Three strictly correlated dipoles in a row of three model atoms

On a continuous line, the density ρ is a sum of normalized peaks, with weights 0.5 for exp(−2|x|), 1 for exp(−2|x − 3|) and 1.5 for exp(−2|x − 9|). Pairs at distance d repel with w = 1/d³. V is the least mean repulsion of any plan, a joint distribution of the three positions with density ρ.

Bounds on the repulsion are rounded outwards (lower ones down, upper ones up), but the terms of a sum to the nearest. Gaps come from the printed numbers.

Let N(x) be the mean number to the left of x. For falling, convex w, Seidl's plan is optimal (Colombo, De Pascale and Di Marino): draw t uniformly from (0, 1), and put the dipoles where N(x) = t, t + 1 and t + 2. It keeps the count in every interval as steady as whole numbers allow. Here the dipoles' territories meet at x = 3.00 and 8.80.

To bound its energy, cut t into K equal slices. Since w is convex, a pair's mean repulsion in a slice is at least w at its mean distance (Jensen), and at most the chord of w there, drawn across all distances that the positions' ranges allow (w at the least, if they are unbounded). For K = 5, with the chords from unrounded positions:
t | ranges of the positions | mean positions | repulsion ≥ | ≤
0 to 0.2 | −∞ to −0.11, 3.00 to 3.26, 8.80 to 8.97 | −0.61, 3.12, 8.89 | 0.0193 + 0.0012 + 0.0052 ≥ 0.025 | 0.040
0.2 to 0.4 | −0.11 to 0.44, 3.26 to 3.81, 8.97 to 9.11 | 0.13, 3.48, 9.04 | 0.0266 + 0.0014 + 0.0058 ≥ 0.033 | 0.039
0.4 to 0.6 | 0.44 to 2.21, 3.81 to 7.99, 9.11 to 9.31 | 1.33, 5.90, 9.21 | 0.0105 + 0.0020 + 0.0276 ≥ 0.040 | 0.488
0.6 to 0.8 | 2.21 to 2.75, 7.99 to 8.54, 9.31 to 9.66 | 2.524, 8.317, 9.468 | 0.0051 + 0.0030 + 0.6558 ≥ 0.663 | 1.352
0.8 to 1 | 2.75 to 3.00, 8.54 to 8.80, 9.66 to ∞ | 2.884, 8.680, 10.161 | 0.0051 + 0.0026 + 0.3078 ≥ 0.315 | 1.562

Averaging over the slices, with the last upper bound standing for V in gap/V:
K | V ≥ | V ≤ | gap/V | time
1 | 0.036 | no bound | – | 0.01 s
2 | 0.200 | 7.626 | 2863% | 0.01 s
5 | 0.2152 | 0.6962 | 185% | 0.03 s
20 | 0.2557 | 0.2840 | 11% | 0.1 s
100 | 0.25916 | 0.26048 | 0.51% | 0.4 s
500 | 0.259352 | 0.259421 | 0.027% | 2 s

The dual certificate is the Kantorovich potential u, whose slope at x is the leftward force from the other dipoles when one is at x. With u(−∞) = 0, uncertified and from unrounded positions:
x | ρ | N(x) | the others | u′ | u
−1 | 0.068 | 0.034 | 3.0, 8.8 | 0.012 | 0.017
0 | 0.50 | 0.251 | 3.3, 9.0 | 0.024 | 0.035
1 | 0.086 | 0.475 | 4.5, 9.2 | 0.021 | 0.058
2 | 0.14 | 0.563 | 7.8, 9.3 | 0.004 | 0.066
3 | 1.0 | 0.999 | 8.8, 12.6 | 0.003 | 0.070
4 | 0.14 | 1.432 | 0.6, 9.1 | −0.019 | 0.051
5 | 0.019 | 1.491 | 1.2, 9.2 | −0.005 | 0.038
6 | 0.0062 | 1.501 | 1.3, 9.2 | 0.022 | 0.046
7 | 0.028 | 1.514 | 1.5, 9.2 | 0.121 | 0.103
8 | 0.20 | 1.601 | 2.2, 9.3 | 0.997 | 0.502
9 | 1.5 | 2.250 | 0.0, 3.3 | −0.003 | 1.670
10 | 0.20 | 2.898 | 2.9, 8.7 | −1.001 | 0.497
11 | 0.027 | 2.986 | 3.0, 8.8 | −0.125 | 0.095

Moving the peaks, with their shapes fixed (K = 200):
centres | V ≥ | V ≤
0, 1.5, 4.5 | 0.38089 | 0.38128
0, 2.25, 6.75 | 0.28368 | 0.28405
0, 4.5, 13.5 | 0.24593 | 0.24633
0, 6, 18 | 0.24241 | 0.24282